Raising a lower bound with T1 and T2 operators, a few at a time: 5 electrons in 4 orbitals of the radical N[S](N)O with its S–N3 bond stretched to 2.30 Å

The radical H₅N₂OS (SMILES N[S](N)O, with its heavy atoms numbered from the left), with its S–N3 bond stretched from 1.67 to 2.30 Å. Bond lengths in Å: N1–S 1.79; S–O 1.81. We keep 5 electrons in 4 delocalized ROHF/6-31G* orbitals of the doublet, named by their main parts, and freeze the other 38. Filled in the mean field: 1 = s(S) + σ(S–N3), 2 = s(S) − σ(S–N3). Half filled: 3 = σ*(N1–S–O). Empty: 4 = σ*(S–N3).

Let a_p and b_p remove an up and a down electron from orbital p, and E_pq = a_p†a_q + b_p†b_q. Then H = Σ h_pq E_pq + ½ Σ (pq|rs) (E_pq E_rs − δ_qr E_ps) is defined by these rounded integrals, with h_pq = h_qp and (pq|rs) = (qp|rs) = (rs|pq). Any others are set to zero. That can drop small repulsion integrals, apart from their mean field, which we add to h. With that and the rounding, this H is only a model of the active space. Energies are in millihartree.
h11 = −2364, h22 = −1876, h33 = −1650, h44 = −1589, h12 = −51, h13 = −25, h14 = −149, h23 = 9, h24 = 196, h34 = −27
(11|11) = 532, (11|22) = 401, (11|33) = 367, (11|44) = 374, (22|22) = 416, (22|33) = 310, (22|44) = 418, (33|33) = 408, (33|44) = 298, (44|44) = 469
(12|12) = 98, (13|13) = 41, (14|14) = 58, (23|23) = 14, (24|24) = 132, (34|34) = 15
(11|12) = 47, (11|13) = 39, (11|14) = 54, (11|24) = −83, (11|34) = 18, (22|12) = −21, (22|14) = 4, (22|23) = 3, (22|24) = 13, (22|34) = 8, (33|12) = 29, (33|13) = −28, (33|14) = 31, (33|23) = −11, (33|24) = −70, (33|34) = −10, (44|12) = −62, (44|13) = 2, (44|14) = 8, (44|23) = 10, (44|24) = 63, (44|34) = 5
(12|13) = 2, (12|14) = −24, (12|23) = −14, (12|24) = −59, (12|34) = 10, (13|14) = 15, (13|23) = 9, (13|24) = 5, (13|34) = 9, (14|23) = 8, (14|24) = −44, (14|34) = −5, (23|24) = 10, (23|34) = −9, (24|34) = 3

E₀ is the lowest energy of this finite-basis H for 5 electrons with total spin 1/2. ⟨H⟩ is linear in the moments γ_pq = ⟨E_pq⟩ and Γ(pq|rs) = ⟨E_pq E_rs⟩ − δ_qr γ_ps, the spin-free one- and two-electron reduced density matrices (RDMs). As H is real, we can take the state to be real, with γ_pq = γ_qp and Γ(pq|rs) = Γ(rs|pq) = Γ(qp|sr). Minimizing ⟨H⟩ over all values of the moments that meet a chosen set of necessary conditions is a semidefinite program, and gives a lower bound (the variational 2-RDM method, or bootstrap).

Our operators are the excitations E_pq, the triplet excitations M_pq = √6 b_p†a_q, the singlet pairs S_pq = b_q a_p + b_p a_q, the triplet pairs T_pq = √6 a_q a_p, the hole pairs S† and T†, and c_p = √2 a_p and c†. The square roots only clear fractions. Averaging a state over all directions of its spin leaves γ and Γ unchanged, so we always do so, for trial states too. Then γ and Γ determine the averages of our operators' products, through ⟨a_p†a_q⟩ = γ_pq/2, ⟨a_p†b_r†b_s a_q⟩ = [2Γ(pq|rs) + Γ(ps|rq)]/6 and ⟨a_p†a_r†a_s a_q⟩ = [Γ(pq|rs) − Γ(ps|rq)]/6, and the same with a and b exchanged.

The N-representability conditions that we impose are:
- Sum rules, two for the number of electrons and one for the total spin: Σ γ_pp = 5, Σ_r Γ(pq|rr) = 4γ_pq and Σ Γ(pq|qp) = −4.
- The square O†O has ⟨O†O⟩ ≥ 0 for every real combination O of the operators in a chosen basis, so that their moment matrix ⟨A†B⟩ is positive semidefinite. It has a block for each type of operator, and the constant 1 counts as type E. Complete blocks give the P (S, T), Q (S†, T†) and G (E, M) conditions.

For a cubic operator O, the three-body terms cancel in the anticommutator {O†, O} = O†O + OO†, which we take as its square. So ⟨{O†, O}⟩ ≥ 0 is one more condition on the same moments (Erdahl). Cubic operators in the basis get blocks of their own, with entries ⟨{A†, B}⟩. The blocks Ec and Ma hold the products E_pq c_r (spin 1/2) and M_pq a_r (spin 3/2), and if complete they give the T2 condition. Sc and Ta hold S_pq c_r (spin 1/2) and T_pq a_r (spin 3/2), and give T1. Not all are independent, as S_pq c_r + S_qr c_p + S_rp c_q = 0.

This H is small enough to diagonalize, so we do that first. To make a trial state, we take the main kets of the exact lowest state, and optimize and round their amplitudes. This trial state, which we don't normalize, gives an upper bound. In its kets, pq creates the singlet pair a_p†b_q† + a_q†b_p†, pp creates a_p†b_p†, and a lone p creates a_p†.
ψ = 1000|11 22 3⟩ − 227|11 44 3⟩ − 68|11 34 2⟩ − 58|12 44 3⟩ − 36|22 44 3⟩ − 24|13 22 4⟩ + 22|11 33 4⟩ − 17|11 24 3⟩ − 10|11 22 4⟩ + 10|11 44 2⟩ − 10|12 33 4⟩ − 9|11 33 2⟩ + 9|22 33 4⟩ − 7|14 22 3⟩ − 5|22 44 1⟩ − 5|24 33 1⟩
Its energy is U ≈ −6513.982, and its correlation energy, counted from its first ket, is 39. The orbitals hold 1.99, 1.89, 1.00 and 0.12 electrons. By the gap we mean U minus the lower bound, and by a gain or loss a rise or fall of the lower bound. We also use E₀ to judge our progress and decide when to stop.

We start with every linear and quadratic operator in the basis. The bound is then −6514.842.

At each step we look for single operators or small groups that would rule out the current minimizer, and shortlist them, mainly by cheap estimates that use ψ. We try each candidate by solving again, and keep the one that raises the bound most per operator. Those that we show or work through are picked afterwards: the winner, and a sample that favours large gains and violations. Choices are made before rounding, and ties or very near ties are broken arbitrarily. Gains, losses and computed bounds follow from the rounded gaps, so a very small gain or loss shows as zero. Moments, matrix entries, weights and other diagnostics are each rounded from unrounded values, so they can disagree in the last digits, or show as zero when small. Numbers are computed in floating point unless they are called proved. Proved bounds are rounded outwards, and the windows between them come from the printed numbers, as do percentages. By the minimizer we mean the optimal moments, taken near their analytic centre if they aren't unique.

The dual solution is a certificate: it writes ⟨H⟩ as the bound plus nonnegative terms, such as weighted squares. A term's slack is its value in ψ, so the slacks add up to the gap and show where the bound, or ψ, falls short. In a tight certificate, an operator's square can therefore have a large weight only if the operator nearly annihilates ψ. A certificate's split into squares isn't unique, so squares that we quote in different places can come from different splits. If a square averages to −v at the minimizer, forcing it up to zero should raise the bound by about kv²/2, where k is its stiffness. A new operator often gains more than that, since it allows other squares too. One extra solve gives the stiffness of every square: 1/k = gᵀ(∇²Φ)⁻¹g, where g is the gradient of that average with respect to the independent moments, and Φ = −μ Σ log det is the interior-point solver's barrier, summed over the blocks and scalar inequalities, at the central path's point with μ = gap/200.

Step 1. The gap is 0.860. We try 22 candidates, and show 8.
Terms with most slack, taking at most one from each block: the square of M24 − 0.68 M14 − 0.32 M11 − 0.26 M42 + … with weight 61 has 0.45.
add | lowest eigenvector of the enlarged matrix | eigenvalue −v | eigenvector's square in ψ | k | kv²/2 | gain
E31c4, E32c2, E32c4, E34c2, E34c4 | 0.8 E32c4 − 0.5 E34c2 − 0.3 E31c4 − 0.2 E34c4 + … | −0.032 | 0.0094 | 220 | 0.11 | 0.281
E31c4, E32c2, E32c4, E34c4 | 0.9 E32c4 − 0.3 E31c4 − 0.1 E34c4 + 0.08 E32c2 | −0.020 | 0.0052 | 72 | 0.014 | 0.014
M32a4, M33a4, M41a4, M42a4, M43a4 | 0.8 M42a4 + 0.4 M43a4 − 0.3 M32a4 − 0.2 M41a4 + … | −0.022 | 0.011 | 200 | 0.048 | 0.069
M32a4, M33a4, M42a4 | 0.9 M42a4 − 0.4 M32a4 + 0.09 M33a4 | −0.017 | 0.012 | 280 | 0.040 | 0.045
S13c4, S22c3, S23c4, S34c2, S44c3 | 0.8 S23c4 − 0.6 S34c2 − 0.3 S13c4 + 0.08 S44c3 + … | −0.041 | 0.0092 | 180 | 0.15 | 0.348
S23c4, S33c2, S34c2, S44c3 | 0.6 S34c2 − 0.6 S33c2 − 0.5 S23c4 − 0.09 S44c3 | −0.029 | 0.018 | 200 | 0.084 | 0.081
S33c2, S34c1, S34c2 | 0.8 S33c2 − 0.6 S34c2 + 0.2 S34c1 | −0.013 | 0.0070 | 310 | 0.026 | 0.029
S33c2, S34c2, S44c2 | 0.7 S33c2 − 0.6 S34c2 − 0.2 S44c2 | −0.013 | 0.013 | 270 | 0.023 | 0.023
We keep S13c4, S22c3, S23c4, S34c2 and S44c3.

Step 2. The gap is 0.512. We try 24 candidates, and show 8.
Terms with most slack: the square of S34c2 − 0.86 S23c4 + 0.37 S13c4 − 0.1 S44c3 + … with weight 13 has 0.17; the square of M14 − 0.31 M24 + 0.21 M12 + 0.13 M42 + … with weight 60 has 0.12; the square of S12† + 0.94 S13† − 0.68 S14† + 0.61 S11† + … with weight 46 has 0.06.
The minimizer has Γ(33|34) = 0.0073 (0.0052 in ψ; coefficient −20 in ⟨H⟩, counting every term with this moment) and Γ(22|34) = −0.016 (−0.019 in ψ; coefficient 16 in ⟨H⟩). For A = S33c2, B = S34c2, C = S34c1 and D = S44c3,
⟨{A†, A}⟩ = 8 − 4γ22 − 8γ33 + 4Γ(22|33) + 4Γ(33|33) = 0.003
⟨{A†, B}⟩ = −4γ34 + 2Γ(22|34) + 4Γ(33|34) = 0.0127, ⟨{B†, B}⟩ = 4 − 2γ22 − 2γ33 − 2γ44 + Γ(22|33) + Γ(22|44) + 2Γ(33|44) + 2Γ(34|43) = 0.034
⟨{A†, C}⟩ = 2Γ(12|43) = −0.004, ⟨{B†, C}⟩ = −2γ12 + Γ(12|33) + Γ(12|44) = 0.029, ⟨{C†, C}⟩ = 4 − 2γ11 − 2γ33 − 2γ44 + Γ(11|33) + Γ(11|44) + 2Γ(33|44) + 2Γ(34|43) = 0.13
⟨{A†, D}⟩ = −4Γ(24|34) = 0.041, ⟨{B†, D}⟩ = 2γ24 + 2Γ(23|34) − 2Γ(24|44) = 0.291, ⟨{C†, D}⟩ = 2γ14 + 2Γ(13|34) − 2Γ(14|44) = −0.10, ⟨{D†, D}⟩ = 8 − 4γ33 − 8γ44 + 4Γ(33|44) + 4Γ(44|44) = 3.97
So O = A − 0.9B + 0.3C + 0.07D has ⟨{O†, O}⟩ = −0.014, against 0.0067 in ψ.
Adding S33c2 and S34c1 would give the enlarged matrix the lowest eigenvalue −0.011, whose eigenvector's square has stiffness 480, which suggests a gain of 0.029. They gain 0.088, and separately they gain 0.011 and 0.066.
Other candidates:
add | eigenvector | −v | in ψ | k | kv²/2 | gain
S12c3, S33c2, S34c1 | 0.7 S34c2 − 0.5 S33c2 − 0.3 S23c4 − 0.2 S34c1 + … | −0.014 | 0.0011 | 490 | 0.048 | 0.169
S13c2 | 0.8 S34c2 − 0.5 S23c4 + 0.2 S13c4 + 0.04 S13c2 + … | −0.0034 | 0.0063 | 9900 | 0.057 | 0.060
S14c3 | 0.9 S34c2 + 0.3 S13c4 + 0.2 S14c3 − 0.2 S23c4 + … | −0.0043 | 0.0031 | 11000 | 0.10 | 0.066
S22c1 | 0.7 S34c2 − 0.6 S23c4 + 0.3 S13c4 − 0.009 S22c1 + … | −0.00056 | 0.0064 | 120000 | 0.019 | 0.013
S33c2 | 0.7 S33c2 − 0.6 S34c2 + 0.4 S23c4 − 0.2 S13c4 + … | −0.0073 | 0.0050 | 400 | 0.011 | 0.011
S33c2, S34c1, S44c2 | 0.8 S34c2 − 0.5 S33c2 − 0.3 S23c4 − 0.2 S34c1 + … | −0.013 | 0.0028 | 330 | 0.028 | 0.094
S34c1 | 0.9 S34c2 − 0.2 S34c1 − 0.2 S23c4 − 0.07 S44c3 + … | −0.0047 | 0.0035 | 9400 | 0.10 | 0.066
We keep S14c3, which takes three electrons from s(S) + σ(S–N3), σ*(N1–S–O) and σ*(S–N3).

Step 3. The gap is 0.446. We try 22 candidates, and show 7.
The minimizer has Γ(33|34) = 0.0074 (0.0052 in ψ; coefficient −20 in ⟨H⟩) and Γ(22|34) = −0.0159 (−0.0193 in ψ; coefficient 16 in ⟨H⟩). For A = S33c2, B = S34c2, C = S14c3 and D = S44c3,
⟨{A†, A}⟩ = 8 − 4γ22 − 8γ33 + 4Γ(22|33) + 4Γ(33|33) = 0.0024
⟨{A†, B}⟩ = −4γ34 + 2Γ(22|34) + 4Γ(33|34) = 0.0126, ⟨{B†, B}⟩ = 4 − 2γ22 − 2γ33 − 2γ44 + Γ(22|33) + Γ(22|44) + 2Γ(33|44) + 2Γ(34|43) = 0.039
⟨{A†, C}⟩ = −2Γ(12|43) − 2Γ(13|42) = 0.007, ⟨{B†, C}⟩ = γ12 − Γ(12|44) + Γ(13|32) − Γ(14|42) = −0.017, ⟨{C†, C}⟩ = 4 − 2γ11 − 2γ33 − 2γ44 + Γ(11|33) + 2Γ(11|44) + 2Γ(14|41) + Γ(33|44) = 0.11
⟨{A†, D}⟩ = −4Γ(24|34) = 0.040, ⟨{B†, D}⟩ = 2γ24 + 2Γ(23|34) − 2Γ(24|44) = 0.29, ⟨{C†, D}⟩ = −4γ14 + 2Γ(14|33) + 4Γ(14|44) = −0.01, ⟨{D†, D}⟩ = 8 − 4γ33 − 8γ44 + 4Γ(33|44) + 4Γ(44|44) = 3.97
So O = A − 0.5B − 0.1C + 0.03D has ⟨{O†, O}⟩ = −0.0051, against 0.0037 in ψ.
Adding S33c2 would give eigenvalue −0.0081 and stiffness 460, so we expect 0.015. It gains 0.022.
Other candidates:
add | eigenvector | −v | in ψ | k | kv²/2 | gain
E43c3, E43c4, E44c3 | E43c3 − 0.3 E43c4 − 0.1 E44c3 | −0.0017 | 0.0016 | 3600 | 0.005 | 0.009
S11c2 | 0.8 S34c2 − 0.5 S23c4 + 0.3 S13c4 + 0.009 S11c2 + … | −0.00053 | 0.0039 | 140000 | 0.020 | 0.013
S11c2, S44c1, S44c2 | 0.7 S44c2 + 0.6 S34c2 − 0.3 S23c4 + 0.2 S13c4 + … | −0.011 | 0.0016 | 450 | 0.027 | 0.065
S12c3 | 0.7 S23c4 − 0.6 S34c2 − 0.4 S13c4 + 0.04 S12c3 + … | −0.0032 | 0.0022 | 37000 | 0.19 | 0.081
S23c1 | 0.7 S23c4 − 0.5 S34c2 − 0.4 S13c4 − 0.021 S23c1 + … | −0.00060 | 0.0035 | 120000 | 0.022 | 0.015
S33c4 | 0.8 S23c4 − 0.4 S34c2 − 0.3 S13c4 − 0.3 S33c4 + … | −0.00046 | 0.0043 | 1300 | <0.001 | 0.001
We keep S12c3, which takes three electrons from s(S) + σ(S–N3), s(S) − σ(S–N3) and σ*(N1–S–O). The new certificate has S12c3 in the square of S34c2 − 0.93 S23c4 + 0.54 S13c4 − 0.06 S12c3 + …, with weight 13, and its cross terms with S12c3 supply 2.8 of the coefficient 18 of Γ(13|34) in ⟨H⟩.

Step 4. The gap is 0.365. We try 21 candidates, and show 7.
(a) The minimizer has Γ(33|34) = 0.0073 (0.0052 in ψ; coefficient −20 in ⟨H⟩) and Γ(11|34) = −0.0085 (−0.0105 in ψ; coefficient 36 in ⟨H⟩). For A = S33c1, B = S14c3, C = S13c4 and D = S34c2,
⟨{A†, A}⟩ = 8 − 4γ11 − 8γ33 + 4Γ(11|33) + 4Γ(33|33) = 0.0060
⟨{A†, B}⟩ = 2γ34 − 2Γ(11|34) − 2Γ(13|41) − 2Γ(33|34) = −0.0164, ⟨{B†, B}⟩ = 4 − 2γ11 − 2γ33 − 2γ44 + Γ(11|33) + 2Γ(11|44) + 2Γ(14|41) + Γ(33|44) = 0.112
⟨{A†, C}⟩ = 2γ34 + 2Γ(13|41) − 2Γ(33|34) = −0.0143, ⟨{B†, C}⟩ = −2 + γ11 + γ33 + γ44 − Γ(11|33) − Γ(11|44) − Γ(13|31) − Γ(14|41) + Γ(34|43) = −0.0460, ⟨{C†, C}⟩ = 4 − 2γ11 − 2γ33 − 2γ44 + 2Γ(11|33) + Γ(11|44) + 2Γ(13|31) + Γ(33|44) = 0.113
⟨{A†, D}⟩ = 2Γ(12|34) = 0.0021, ⟨{B†, D}⟩ = γ12 − Γ(12|44) + Γ(13|32) − Γ(14|42) = −0.017, ⟨{C†, D}⟩ = γ12 − Γ(12|33) − Γ(13|32) + Γ(14|42) = −0.011, ⟨{D†, D}⟩ = 4 − 2γ22 − 2γ33 − 2γ44 + Γ(22|33) + Γ(22|44) + 2Γ(33|44) + 2Γ(34|43) = 0.04
So O = A + 0.3B + 0.24C + 0.1D has ⟨{O†, O}⟩ = −0.0015, against 0.0026 in ψ.
Adding S33c1 would give eigenvalue −0.0034 and stiffness 1100, so we expect 0.006. It gains 0.008.
(b) The minimizer has Γ(33|34) = 0.0073 (0.0052 in ψ; coefficient −20 in ⟨H⟩), Γ(34|44) = 0.0008 (0.0029 in ψ; coefficient 10 in ⟨H⟩), Γ(33|44) = 0.1226 (0.1206 in ψ), γ44 = 0.1214, Γ(33|33) = 0.0024, Γ(34|43) = −0.0508 and Γ(44|44) = 0.1127. For O = E43c3 − 0.3 E43c4 − 0.15 E44c3,
⟨{O†, O}⟩ = [γ44 + Γ(33|33) − Γ(33|44)] + 0.09[2γ44 + Γ(33|44) + 2Γ(34|43) − Γ(44|44)] + 0.0225[2γ44 + 2Γ(44|44)] − 0.6[Γ(33|34) − 2Γ(34|44)] − 0.3[Γ(33|34) + Γ(34|44)] − 0.09[γ44 + Γ(44|44)] = 0.00120 + 0.01360 + 0.01053 − 0.00342 − 0.00243 − 0.02107 = −0.00159, against 0.0021 in ψ.
Adding E43c3, E43c4 and E44c3 would give eigenvalue −0.0016 and stiffness 3800, so we expect 0.005. They gain 0.008, though none of them helps alone.
Gains from other candidates: S11c2, S44c1 and S44c2 → 0.065; S12c4 → 0.003; S22c4 → 0.001; S33c2 → 0.022; S44c2 → 0.014.
We keep S33c2, which takes three electrons from s(S) − σ(S–N3) and σ*(N1–S–O).

Step 5. The gap is 0.343. We try 22 candidates, and show 9.
Terms with most slack: the square of M14 + 0.28 M12 − 0.22 M24 + 0.11 M42 + … with weight 60 has 0.10; the square of S23c4 − S34c2 − 0.56 S13c4 − 0.25 S14c3 + … with weight 12 has 0.06; the square of S13† + 0.77 S12† − 0.68 S14† + 0.43 S11† + … with weight 47 has 0.05.
The minimizer has Γ(12|33) = 0.0291 (0.0298 in ψ; coefficient 58 in ⟨H⟩). For A = S33c2, B = S33c1, C = S13c4 and D = S22c3,
⟨{A†, A}⟩ = 8 − 4γ22 − 8γ33 + 4Γ(22|33) + 4Γ(33|33) = 0.00146
⟨{A†, B}⟩ = −4γ12 + 4Γ(12|33) = −0.00275, ⟨{B†, B}⟩ = 8 − 4γ11 − 8γ33 + 4Γ(11|33) + 4Γ(33|33) = 0.0053
⟨{A†, C}⟩ = 2Γ(13|42) = −0.0030, ⟨{B†, C}⟩ = 2γ34 + 2Γ(13|41) − 2Γ(33|34) = −0.0103, ⟨{C†, C}⟩ = 4 − 2γ11 − 2γ33 − 2γ44 + 2Γ(11|33) + Γ(11|44) + 2Γ(13|31) + Γ(33|44) = 0.113
⟨{A†, D}⟩ = 4γ23 − 4Γ(22|23) − 4Γ(23|33) = −0.045, ⟨{B†, D}⟩ = −4Γ(12|32) = 0.004, ⟨{C†, D}⟩ = −2Γ(12|42) = 0.00, ⟨{D†, D}⟩ = 8 − 8γ22 − 4γ33 + 4Γ(22|22) + 4Γ(22|33) = 3.94
So O = A + 0.6B + 0.1C + 0.01D has ⟨{O†, O}⟩ = −0.0011, against 0.00075 in ψ.
Adding S33c1 would give eigenvalue −0.0018 and stiffness 2500, so we expect 0.004. It gains 0.012.
Other candidates:
add | eigenvector | −v | in ψ | k | kv²/2 | gain
S11c2 | 0.8 S34c2 − 0.5 S23c4 + 0.3 S13c4 + 0.009 S11c2 + … | −0.00058 | 0.0015 | 160000 | 0.027 | 0.015
S12c4, S22c4 | 0.5 S34c2 − 0.5 S22c4 − 0.5 S23c4 + 0.4 S12c4 + … | −0.0047 | 0.0014 | 500 | 0.006 | 0.008
S14c2 | 0.7 S34c2 − 0.6 S23c4 + 0.3 S13c4 − 0.2 S14c2 + … | −0.00042 | 0.0027 | 11000 | 0.001 | 0.003
S14c2, S22c4 | 0.5 S34c2 − 0.5 S23c4 − 0.4 S22c4 − 0.4 S14c2 + … | −0.0038 | 0.0021 | 660 | 0.005 | 0.008
S14c2, S22c4, S33c4 | 0.6 S34c2 − 0.5 S23c4 + 0.4 S33c4 − 0.4 S22c4 + … | −0.0054 | 0.0019 | 290 | 0.004 | 0.009
S22c1 | 0.7 S34c2 − 0.6 S23c4 + 0.4 S13c4 − 0.01 S22c1 + … | −0.00075 | 0.0015 | 160000 | 0.045 | 0.020
S24c1 | 0.7 S34c2 − 0.5 S23c4 + 0.4 S13c4 − 0.1 S24c1 + … | −0.00013 | 0.0015 | 22000 | <0.001 | 0.001
S33c4 | 0.6 S34c2 + 0.5 S33c4 − 0.5 S23c4 + 0.3 S13c4 + … | −0.0030 | 0.0014 | 510 | 0.002 | 0.005
We keep S22c1, which takes three electrons from s(S) + σ(S–N3) and s(S) − σ(S–N3). The new certificate has S22c1 in the square of S34c2 − 0.91 S23c4 + 0.54 S13c4 − 0.014 S22c1 + …, with weight 13.

Step 6. The gap is 0.323. We try 20 candidates, and show 7.
Slack in each block or other part of the certificate, leaving out any that rounds to zero: E 0.054, M 0.107, S 0.034, S† 0.073, T† 0.008, Sc 0.047.
add | eigenvector | −v | in ψ | k | kv²/2 | gain
S11c2 | 0.8 S34c2 − 0.5 S23c4 + 0.4 S13c4 + 0.009 S11c2 + … | −0.00058 | 0.0011 | 170000 | 0.029 | 0.016
S12c4, S22c4 | 0.5 S22c4 − 0.5 S34c2 + 0.5 S23c4 − 0.4 S12c4 + … | −0.0041 | 0.0015 | 490 | 0.004 | 0.006
S14c2 | 0.6 S34c2 − 0.6 S23c4 + 0.3 S13c4 − 0.2 S14c2 + … | −0.00089 | 0.0027 | 5700 | 0.002 | 0.007
S14c2, S22c4 | 0.5 S34c2 − 0.5 S23c4 − 0.5 S14c2 − 0.4 S22c4 + … | −0.0037 | 0.0019 | 720 | 0.005 | 0.010
S22c4 | 0.6 S23c4 − 0.6 S34c2 − 0.3 S13c4 + 0.2 S22c4 + … | −0.00058 | 0.0018 | 2600 | <0.001 | 0.002
S33c4 | 0.6 S34c2 + 0.5 S33c4 − 0.5 S23c4 + 0.3 S13c4 + … | −0.0027 | 0.0011 | 530 | 0.002 | 0.005
S44c1 | 0.7 S34c2 − 0.5 S23c4 + 0.3 S13c4 − 0.2 S44c1 + … | −0.0015 | 0.0017 | 18000 | 0.020 | 0.031
We keep S44c1, which takes three electrons from s(S) + σ(S–N3) and σ*(S–N3).

Step 7. The gap is 0.292. We try 18 candidates, and show 7.
add | eigenvector | −v | in ψ | k | kv²/2 | gain
S11c2 | S44c1 + 0.2 S22c1 + 0.1 S23c4 + 0.05 S11c2 + … | −0.0018 | 0.00053 | 12000 | 0.019 | 0.020
S12c4, S22c4 | 0.5 S22c4 − 0.5 S34c2 + 0.4 S23c4 − 0.4 S12c4 + … | −0.0037 | 0.0012 | 480 | 0.003 | 0.005
S14c2 | 0.7 S34c2 − 0.5 S23c4 + 0.3 S13c4 − 0.2 S14c2 + … | −0.00037 | 0.0016 | 13000 | 0.001 | 0.003
S14c2, S22c4 | 0.6 S34c2 − 0.5 S23c4 − 0.4 S22c4 − 0.4 S14c2 + … | −0.0034 | 0.0014 | 630 | 0.004 | 0.007
S33c1 | 0.6 S33c1 + 0.6 S33c2 − 0.4 S23c4 + 0.3 S13c4 + … | −0.0015 | 0.00025 | 2800 | 0.003 | 0.011
S33c4 | 0.6 S34c2 + 0.5 S33c4 − 0.5 S23c4 + 0.3 S13c4 + … | −0.0031 | 0.00089 | 480 | 0.002 | 0.005
S44c2 | 0.7 S44c2 − 0.6 S44c1 + 0.4 S34c2 + 0.1 S13c4 + … | −0.0016 | 0.00047 | 11000 | 0.014 | 0.026
We keep S44c2, which takes three electrons from s(S) − σ(S–N3) and σ*(S–N3). Since S44c2 takes an electron from the nearly empty σ*(S–N3), and its adjoint puts an electron into the nearly full s(S) − σ(S–N3), both nearly annihilate ψ, and its square averages to only 0.036 there. The new certificate has S44c2 in the square of S44c2 − 0.73 S44c1 + 0.19 S34c2 − 0.11 S22c1 + …, with weight 17, and its cross terms with S44c2 supply −98 of the coefficient −124 of Γ(12|44) in ⟨H⟩.

Step 8. The gap is 0.266. We try 14 candidates, and show 7.
Gains from some candidates: S11c2 → 0.006; S11c3 → 0.002; S14c2, S22c4 and S33c4 → 0.017; S22c4 → 0.005; S24c1 → 0.003; S33c1 → 0.001; S33c4 → 0.004.
A larger group can help where its members can't. So when progress is slow, we may also add many of a block's operators at once, and repeatedly drop those that the certificate needs least. Of the groups along the way that are small enough for one step (never over 14) and keep over 15% of the gain that the pruning starts with, we take the one that gains most per operator. Blocks that are hardly violated or lack fewer than four operators are left out. A dash means that the operators added gain too little to be worth pruning, or that pruning left no such group.
block | lowest eigenvalue if complete | missing operators | gain from all | group left by pruning | its gain | per operator
Ec | −0.0043 | 64 | 0.228 | – | – | –
Ma | −0.0018 | 24 | 0.041 | M11a2, M11a4, M12a4, M13a4, M21a3, M22a3, M23a4, M31a3, M31a4, M32a3, M41a2, M41a3, M41a4, M42a3 | 0.029 | 0.0021
Sc | −0.0066 | 13 | 0.097 | S11c2, S11c4, S23c1, S24c1 | 0.067 | 0.017
We keep S11c2, S11c4, S23c1 and S24c1.

Step 9. The gap is 0.199. We try 7 candidates, and show 5.
Slack by part: E 0.019, M 0.070, S† 0.050, T† 0.007, Sc 0.053.
add | eigenvector | −v | in ψ | k | kv²/2 | gain
S11c3 | 0.8 S44c1 + 0.3 S24c1 − 0.3 S23c4 + 0.009 S11c3 + … | −0.00027 | 0.00020 | 130000 | 0.005 | 0.010
S14c2 | 0.7 S34c2 + 0.6 S44c2 + 0.3 S13c4 − 0.2 S14c2 + … | −0.00020 | 0.0010 | 30000 | 0.001 | 0.002
S22c4 | 0.7 S23c4 − 0.4 S34c2 − 0.3 S13c4 + 0.2 S22c4 + … | −0.00018 | 0.0014 | 2200 | <0.001 | 0.001
S33c1 | 0.6 S33c2 + 0.6 S33c1 − 0.3 S23c4 + 0.2 S13c4 + … | −0.0011 | 0.00025 | 6500 | 0.004 | 0.007
S33c4 | 0.6 S33c4 − 0.6 S23c4 + 0.4 S34c2 + 0.3 S13c4 + … | −0.0011 | 0.00067 | 540 | <0.001 | 0.001
We keep S11c3, which takes three electrons from s(S) + σ(S–N3) and σ*(N1–S–O).

Step 10. The gap is 0.189. We try 5 candidates, and show 4.
Terms with most slack: the square of M14 − 0.13 M11 + 0.11 M13 − 0.07 M12 + … with weight 98 has 0.064; the square of S34c2 − 0.9 S23c4 + 0.57 S13c4 − 0.52 S44c1 + … with weight 14 has 0.042; the square of S13† + 0.9 S12† − 0.68 S14† + 0.25 S11† + … with weight 44 has 0.039.
The minimizer has Γ(12|33) = 0.0293 (0.0298 in ψ; coefficient 58 in ⟨H⟩). For A = S33c2, B = S33c1, C = S13c4 and D = S22c3,
⟨{A†, A}⟩ = 8 − 4γ22 − 8γ33 + 4Γ(22|33) + 4Γ(33|33) = 0.00160
⟨{A†, B}⟩ = −4γ12 + 4Γ(12|33) = −0.00245, ⟨{B†, B}⟩ = 8 − 4γ11 − 8γ33 + 4Γ(11|33) + 4Γ(33|33) = 0.0046
⟨{A†, C}⟩ = 2Γ(13|42) = −0.0016, ⟨{B†, C}⟩ = 2γ34 + 2Γ(13|41) − 2Γ(33|34) = −0.0098, ⟨{C†, C}⟩ = 4 − 2γ11 − 2γ33 − 2γ44 + 2Γ(11|33) + Γ(11|44) + 2Γ(13|31) + Γ(33|44) = 0.113
⟨{A†, D}⟩ = 4γ23 − 4Γ(22|23) − 4Γ(23|33) = −0.046, ⟨{B†, D}⟩ = −4Γ(12|32) = 0.003, ⟨{C†, D}⟩ = −2Γ(12|42) = 0.00, ⟨{D†, D}⟩ = 8 − 8γ22 − 4γ33 + 4Γ(22|22) + 4Γ(22|33) = 3.94
So O = A + 0.6B + 0.1C + 0.01D has ⟨{O†, O}⟩ = −0.00054, against 0.00075 in ψ.
Adding S33c1 would give eigenvalue −0.0013 and stiffness 5300, so we expect 0.004. It gains 0.008.
Gains from other candidates: S12c4 → 0.002; S22c4 → 0.001; S33c4 → 0.007.
We keep S33c1, which takes three electrons from s(S) + σ(S–N3) and σ*(N1–S–O).

Step 11. The gap is 0.181. We try 4 candidates.
add | eigenvector | −v | in ψ | k | kv²/2 | gain
S12c4 | 0.6 S34c2 − 0.5 S23c4 + 0.3 S13c4 + 0.2 S12c4 + … | −0.00035 | 0.0016 | 13000 | 0.001 | 0.003
S14c2 | 0.7 S34c2 − 0.5 S23c4 + 0.3 S13c4 − 0.2 S14c2 + … | −0.00033 | 0.0015 | 13000 | 0.001 | 0.003
S22c4 | 0.7 S23c4 + 0.4 S22c4 − 0.3 S33c2 + 0.3 S44c2 + … | −0.00043 | 0.0010 | 1500 | <0.001 | 0.003
S33c4 | 0.7 S23c4 − 0.6 S33c4 − 0.2 S13c4 + 0.2 S44c1 + … | −0.0015 | 0.00073 | 660 | 0.001 | 0.008
We keep S33c4, which takes three electrons from σ*(N1–S–O) and σ*(S–N3).

Step 12. The gap is 0.173. We try 3 candidates.
As a check, we then solve for each operator not yet in block Sc, with these gains: S12c4 → 0.003; S13c2 → 0.000; S14c2 → 0.003; S22c4 → 0.002; S24c3 → 0.000; S34c1 → 0.000.
The best of these is also the best of our candidates. We keep S12c4, which takes three electrons from s(S) + σ(S–N3), s(S) − σ(S–N3) and σ*(S–N3). Since S12c4 takes an electron from the nearly empty σ*(S–N3), and its adjoint puts an electron into the nearly full s(S) + σ(S–N3), both nearly annihilate ψ, and its square averages to only 0.034 there.

Step 13. The gap is 0.170. We try 1 candidate.
Gains from some candidates: S22c4 → 0.001.
We again try pruning whole blocks.
block | lowest eigenvalue if complete | missing operators | gain from all | group left by pruning | its gain | per operator
Ec | −0.0016 | 64 | 0.145 | – | – | –
Ma | −0.00062 | 24 | 0.030 | M11a2, M11a4, M12a4, M13a4, M21a3, M22a3, M23a4, M31a3, M31a4, M41a2, M41a3, M42a3 | 0.011 | 0.0009
Sc | −0.00010 | 5 | 0.001 | – | – | –
We keep M11a2, M11a4, M12a4, M13a4, M21a3, M22a3, M23a4, M31a3, M31a4, M41a2, M41a3 and M42a3.

In tables, O combines the new operators, and perhaps some already in the basis, so that its square has a negative average at the minimizer.

Step 14, showing only what we keep:
step | gap | add | O | ⟨{O†, O}⟩ | in ψ | gain
14 | 0.159 | M32a3 | (no short one found with round coefficients and a sizeable violation) | – | – | 0.004

At steps 12 and 14 we also tried adding many operators at once and pruning them, but got no better small group. With 32 operators added, the bound is −6514.137 and the gap is 0.155. We stop here to keep the program small.

To judge what completing one block would gain, we can add up kv²/2 over the negative eigenvectors that it would have at the last minimizer:
block | lowest eigenvalue | Σ kv²/2 | gain
Ec | −0.0016 | 0.19 | 0.130
Ma | −0.00078 | 0.010 | 0.015
Sc | −0.00042 | 0.001 | 0.001
Ta | 0.0018 | 0 | 0.000
Completing every cubic block would leave a gap of 0.023.

To see which of the first 13 choices still matter, we take each out of the final basis in turn:
operators | gain when added | loss if removed now
S13c4, S22c3, S23c4, S34c2, S44c3 | 0.348 | 0.553
S14c3 | 0.066 | 0.078
S12c3 | 0.081 | 0.058
S33c2 | 0.022 | 0.002
S22c1 | 0.020 | 0.069
S44c1 | 0.031 | 0.076
S44c2 | 0.026 | 0.006
S11c2, S11c4, S23c1, S24c1 | 0.067 | 0.075
S11c3 | 0.010 | 0.014
S33c1 | 0.008 | 0.006
S33c4 | 0.008 | 0.004
S12c4 | 0.003 | 0.007
M11a2, M11a4, M12a4, M13a4, M21a3, M22a3, M23a4, M31a3, M31a4, M41a2, M41a3, M42a3 | 0.011 | 0.015

The sum-of-squares certificate for the conditions that we chose, rounded to rational numbers and verified in exact arithmetic, proves E₀ ≥ −6514.138. These are some of its main squares:
weight | operator | slack
140 | S12† − 0.6 S14† − 0.2 S24† − 0.19 S22† + … | 0.010
57 | S22† − 0.61 S14† + 0.22 S44† + 0.05 S34† + … | 0.003
55 | M11a4 + 0.32 M12a4 − 0.22 M11a2 + 0.2 M22a3 + … | 0.029
33 | S44c1 + 0.77 S24c1 − 0.25 S33c4 + 0.21 S22c1 + … | 0.005
13 | S34c2 − 0.93 S23c4 + 0.57 S13c4 + 0.3 S14c3 + … | 0.035
8.4 | S44c2 − 0.47 S24c1 + 0.45 S23c4 − 0.36 S33c2 + … | 0.004
To see why S22† and S44† go together, note that S22†|11 44 3⟩ = S44†|11 22 3⟩. These kets have amplitudes −227 and 1000 in ψ, so they cancel in S22† + 0.23 S44†. Its square averages to 0.0019 in ψ, against 0.19 for S22† alone.
Note that S44c1|11 44 3⟩ = S22c1|11 22 3⟩. These kets have amplitudes −227 and 1000 in ψ, so they cancel in S44c1 + 0.23 S22c1. Its square averages to 0.026 in ψ, against 0.41 for S44c1 alone.

With the trial state, we have proved −6514.138 ≤ E₀ ≤ −6513.982, a window of 0.156, or 0.40% of ψ's correlation energy. Our earlier diagonalization gave E₀ ≈ −6513.996, so the lower bound is off by 0.142 and the upper by 0.014.